3-state Potts model on the double hcp lattice, with J₁, J₁′, J₁″, J₂ and J₄

The infinite double hcp lattice has sites (0,0,0), (0,0,2) of type A and (0,1,−1), (1,0,1) of type B, repeated with periods (1,1,0), (−1,2,0) and (0,0,4), with metric R² = x² + xy + y² + 2z². Each site has one of 3 colours s, and H = Σ J δ(sᵢ, sⱼ), counting each pair once, with couplings labelled by symmetry class.

class | R² | example | pairs per site
1 | 3 | (0,0,0) to (1,0,1), A–B | 3
1′ | 3 | (0,0,0) to (1,1,0), A–A | 3/2
1″ | 3 | (1,0,1) to (0,2,1), B–B | 3/2
2 | 6 | (0,0,0) to (0,2,1), A–B | 3
4 | 9 | (0,0,0) to (2,1,1), A–B | 6

Bound the ground-state energy per site, E₀, for (J₁, J₁′, J₁″, J₂, J₄) = (3, 3, 1, −1, 1), (3, 2, 2, 1, 2) and (3, 2, 2, 3, 1).

With spatial averages P = ⟨δ(sᵢ, sⱼ)⟩, the energy per site is E = 3J₁P₁ + (3/2)J₁′P₁′ + (3/2)J₁″P₁″ + 3J₂P₂ + 6J₄P₄. An inequality that holds in every state of a small cluster can be averaged over all the cluster's symmetry images. That makes it a linear constraint on these moments in any configuration, periodic or not. Below, a, b, c, … are the values on a cluster's sites, in order, and brackets give the classes of their pairs. Each step adds a constraint that the last optimum violates, and minimizes E again. The steps were picked from a wider search, with the final certificate known.

For (3, 3, 1, −1, 1), E = 9P₁ + (9/2)P₁′ + (3/2)P₁″ − 3P₂ + 6P₄. Term by term, E ≥ −3 at the moments (P₁, P₁′, P₁″, P₂, P₄) = (0, 0, 0, 1, 0).
On the tetrahedron a (0,0,0), b (1,1,0), c (−1,2,0), d (0,−1,1) [ad in class 1; ab, ac, bc in 1′; bd, cd in 4], unit weights give ⟨Σ N²⟩ = 4 + 2P₁ + 6P₁′ + 4P₄ ≥ 4+1+1, or L₁ = −1 + P₁ + 3P₁′ + 2P₄ ≥ 0. Here N is the total weight of the sites of one colour, and 3 integers with a given sum have the least Σ N² when as equal as possible. It was −1 at the last optimum; now linear programming gives E ≥ −3/2 at (0, 1/3, 0, 1, 0).
On the rhombus a (0,0,0), b (1,1,0), c (0,−1,1), d (1,0,1) [ac, ad, bd in 1; ab in 1′; cd in 1″; bc in 4], unit weights give ⟨Σ N²⟩ = 4 + 6P₁ + 2P₁′ + 2P₁″ + 2P₄ ≥ 4+1+1, or L₂ = −1 + 3P₁ + P₁′ + P₁″ + P₄ ≥ 0. It was −2/3; now E ≥ −1/2 at (0, 1/3, 2/3, 1, 0).
On (0,0,0), (2,1,1), (0,2,1) [bc in 1″; ac in 2; ab in 4], weights 1, 1, −1 give ⟨Σ N²⟩ = 3 − 2P₁″ − 2P₂ + 2P₄ ≥ 1, or L₃ = 1 − P₁″ − P₂ + P₄ ≥ 0. It was −2/3; now E ≥ 3/8 at (1/4, 1/4, 0, 1, 0).
On (0,0,0), (1,0,1), (0,2,1) [ab in 1; bc in 1″; ac in 2], weights −1, 1, 1 give ⟨Σ N²⟩ = 3 − 2P₁ + 2P₁″ − 2P₂ ≥ 1, or L₄ = 1 − P₁ + P₁″ − P₂ ≥ 0. It was −1/4; now E ≥ 1/2 at (1/6, 1/6, 1/6, 1, 1/6).
The certificate is E − 1/2 = (1/2)L₁ + 3L₂ + 2L₃ + (1/2)L₄ + (1/2)(1 − P₂), in which no term is negative. From above, a search of periodic cells suggests colour 1 at (0,0,0), (0,2,1), (0,0,2), (2,0,3); colour 2 at (3,0,0), (1,0,1), (3,0,2), (1,2,3); otherwise colour 3, with periods (2,2,0), (−2,4,0), (0,0,4) (16-site cell). Per cell 8 of 48, 4 of 24, 4 of 24, 48 of 48 and 16 of 96 pairs are alike, which matches the optimum, so E₀ = 1/2.
Relative to the ordering energy (a uniformly random configuration’s energy minus this one’s), 6 − 1/2 = 11/2, the gap went 64%, 36%, 18%, 2.3%, 0, and dropping one constraint reopens it to 5.2% (L₁), 36% (L₂), 18% (L₃) or 2.3% (L₄). The simpler choice of colour 1 where 4x + 4y + z ≡ 0, 2 mod 8; colour 2 for 4, 6; otherwise colour 3 (8-site cell) has moments (0, 1/3, 1, 0, 0), so the certificate's nonzero terms are L₂ = 1/3, L₄ = 2 and 1 − P₂ = 1, and it lies 3·(1/3) + (1/2)·2 + (1/2)·1 = 5/2 above the lower bound.

For (3, 2, 2, 1, 2), E = 9P₁ + 3P₁′ + 3P₁″ + 3P₂ + 12P₄. With L₁ to L₄, E ≥ 3 at (0, 1/3, 2/3, 0, 0).
On a (0,0,0), b (1,1,0), c (−1,2,0), d (1,0,1), e (0,2,1) [ad, bd, be, ce in 1; ab, ac, bc in 1′; de in 1″; ae, cd in 2], unit weights give ⟨Σ N²⟩ = 5 + 8P₁ + 6P₁′ + 2P₁″ + 4P₂ ≥ 4+4+1, or L₅ = −2 + 4P₁ + 3P₁′ + P₁″ + 2P₂ ≥ 0. It was −1/3, but (0, 1/2, 1/2, 0, 0) still reaches 3.
On a (0,0,0), b (−2,1,0), c (1,0,1), d (−1,1,1), e (0,2,1), with [ab] for δ(a, b), add these lines, whose means follow the arrows:
  2([ac] + [ad] + [bd]) → 6P₁
  2[ab] → 2P₁′
  [cd] + [ce] + [de] → 3P₁″
  2[ae] → 2P₂
  2([bc] + [be]) → 4P₄
Over 3⁵ states the least sum is 3, so L₆ = −3 + 6P₁ + 2P₁′ + 3P₁″ + 2P₂ + 4P₄ ≥ 0. It was −1/2; now E ≥ 24/7 at (0, 3/7, 5/7, 0, 0).
On a (2,−1,0), b (0,0,0), c (1,1,0), d (1,0,1), e (0,2,1), add:
  2([ad] + [bd] + [cd] + [ce]) → 8P₁
  [ab] + [ac] + [bc] → 3P₁′
  2[de] → 2P₁″
  2[be] → 2P₂
  2[ae] → 2P₄
Over 3⁵ states the least sum is 3, so L₇ = −3 + 8P₁ + 3P₁′ + 2P₁″ + 2P₂ + 2P₄ ≥ 0. It was −2/7; now E ≥ 18/5 at (0, 3/5, 3/5, 0, 0).
On a (2,−1,0), b (0,0,0), c (1,1,0), d (1,0,1), e (−1,1,1), f (0,2,1), add:
  2([ad] + [bd] + [be] + [cd] + [cf]) → 10P₁
  [ab] + [ac] + [bc] → 3P₁′
  [de] + [df] + [ef] → 3P₁″
  2([bf] + [ce]) → 4P₂
  2([ae] + [af]) → 4P₄
Over 3⁶ states the least sum is 4, so L₈ = −4 + 10P₁ + 3P₁′ + 3P₁″ + 4P₂ + 4P₄ ≥ 0. It was −2/5; now E ≥ 15/4 at (0, 1/2, 1/2, 1/4, 0).
The certificate is E − 15/4 = (3/8)L₆ + (3/8)L₇ + (3/8)L₈ + (33/4)P₄. Take colour 1 at (0,0,0), (0,2,1), (0,0,2), (2,0,3); colour 2 at (1,0,1), (2,1,1), (1,3,1), (0,1,3), (3,1,3), (1,2,3); otherwise colour 3, with periods (2,2,0), (−2,4,0), (0,0,4) (16-site cell). Per cell 0 of 48, 12 of 24, 12 of 24, 12 of 48 and 0 of 96 pairs are alike, which matches the optimum, so E₀ = 15/4.
Relative to the ordering energy, 10 − 15/4 = 25/4, the gap went 12%, 12%, 5.1%, 2.4%, 0, and dropping one constraint reopens it to 3.0% (L₆), 0.63% (L₇) or 2.4% (L₈). For general couplings the multipliers are 3J₁ − 3J₁′ − 3J₂ on L₂, (9J₁′ + 9J₁″ + 3J₂ − 12J₁)/8 on L₆, (21J₁′ + 3J₂ − 12J₁ − 3J₁″)/8 on L₇, (12J₁ − 15J₁′ − 3J₁″ + 3J₂)/8 on L₈ and (3J₁′ − 9J₁″ − 3J₂ + 24J₄)/4 on P₄. Varying J₂ alone, the proof holds for 0 ≤ J₂ ≤ 1.

For (3, 2, 2, 3, 1), E = 9P₁ + 3P₁′ + 3P₁″ + 9P₂ + 6P₄. With L₁ to L₈, E ≥ 42/11 at (2/11, 3/11, 5/11, 0, 0).
On a (2,−1,0), b (0,0,0), c (1,0,1), d (2,1,1), e (0,2,1), add:
  2([ac] + [bc]) → 4P₁
  2[ab] → 2P₁′
  [cd] + [ce] + [de] → 3P₁″
  2([ad] + [be]) → 4P₂
  2([ae] + [bd]) → 4P₄
Over 3⁵ states the least sum is 3, so L₉ = −3 + 4P₁ + 2P₁′ + 3P₁″ + 4P₂ + 4P₄ ≥ 0. It was −4/11; now E ≥ 66/17 at (2/17, 5/17, 11/17, 0, 0).
On a (2,−1,0), b (0,0,0), c (−2,1,0), d (1,1,0), e (−1,2,0), f (0,3,0), g (0,−1,1), k (1,0,1), l (−1,1,1), m (2,1,1), o (0,2,1), p (−2,3,1), add:
  2([ak] + [bg] + [bk] + [bl] + [cl] + [dk] + [dm] + [do] + [el] + [eo] + [ep] + [fo]) → 24P₁
  [ab] + [ad] + [bc] + [bd] + [be] + [ce] + [de] + [df] + [ef] → 9P₁′
  [gk] + [gl] + [kl] + [km] + [ko] + [lo] + [lp] + [mo] + [op] → 9P₁″
  2([bo] + [dl] + [ek]) + [ag] + [am] + [cg] + [cp] + [fm] + [fp] → 12P₂
  2([al] + [ao] + [bm] + [bp] + [ck] + [co] + [dg] + [dp] + [eg] + [em] + [fk] + [fl]) → 24P₄
Over 3¹² states the least sum is 12, so L₁₀ = −4 + 8P₁ + 3P₁′ + 3P₁″ + 4P₂ + 8P₄ ≥ 0. It was −4/17; now E ≥ 4 at (0, 1/3, 1, 0, 0).
The certificate is E − 4 = (1/2)L₈ + (1/2)L₁₀ + 5P₂. Take colour 1 where 4x + 4y + z ≡ 1, 7 mod 8; colour 2 for 3, 5; otherwise colour 3 (8-site cell). Per cell 0 of 24, 12 of 12, 4 of 12, 0 of 24 and 0 of 48 pairs are alike, and the moments are (0, 1, 1/3, 0, 0), so E₀ = 4.
Relative to the ordering energy, 10 − 4 = 6, the gap went 3.0%, 2.0%, 0, and dropping one constraint reopens it to 3.0% (L₈) or 2.0% (L₁₀). The simpler choice of colour 1 where x − y ≡ 2 mod 3; colour 2 for 1; otherwise colour 3 (4-site cell) has moments (0, 1, 1, 0, 0), so the certificate's nonzero terms are L₈ = 2 and L₁₀ = 2, and it lies (1/2)·2 + (1/2)·2 = 2 above the lower bound.

The searches whose results were kept took 0.8 s.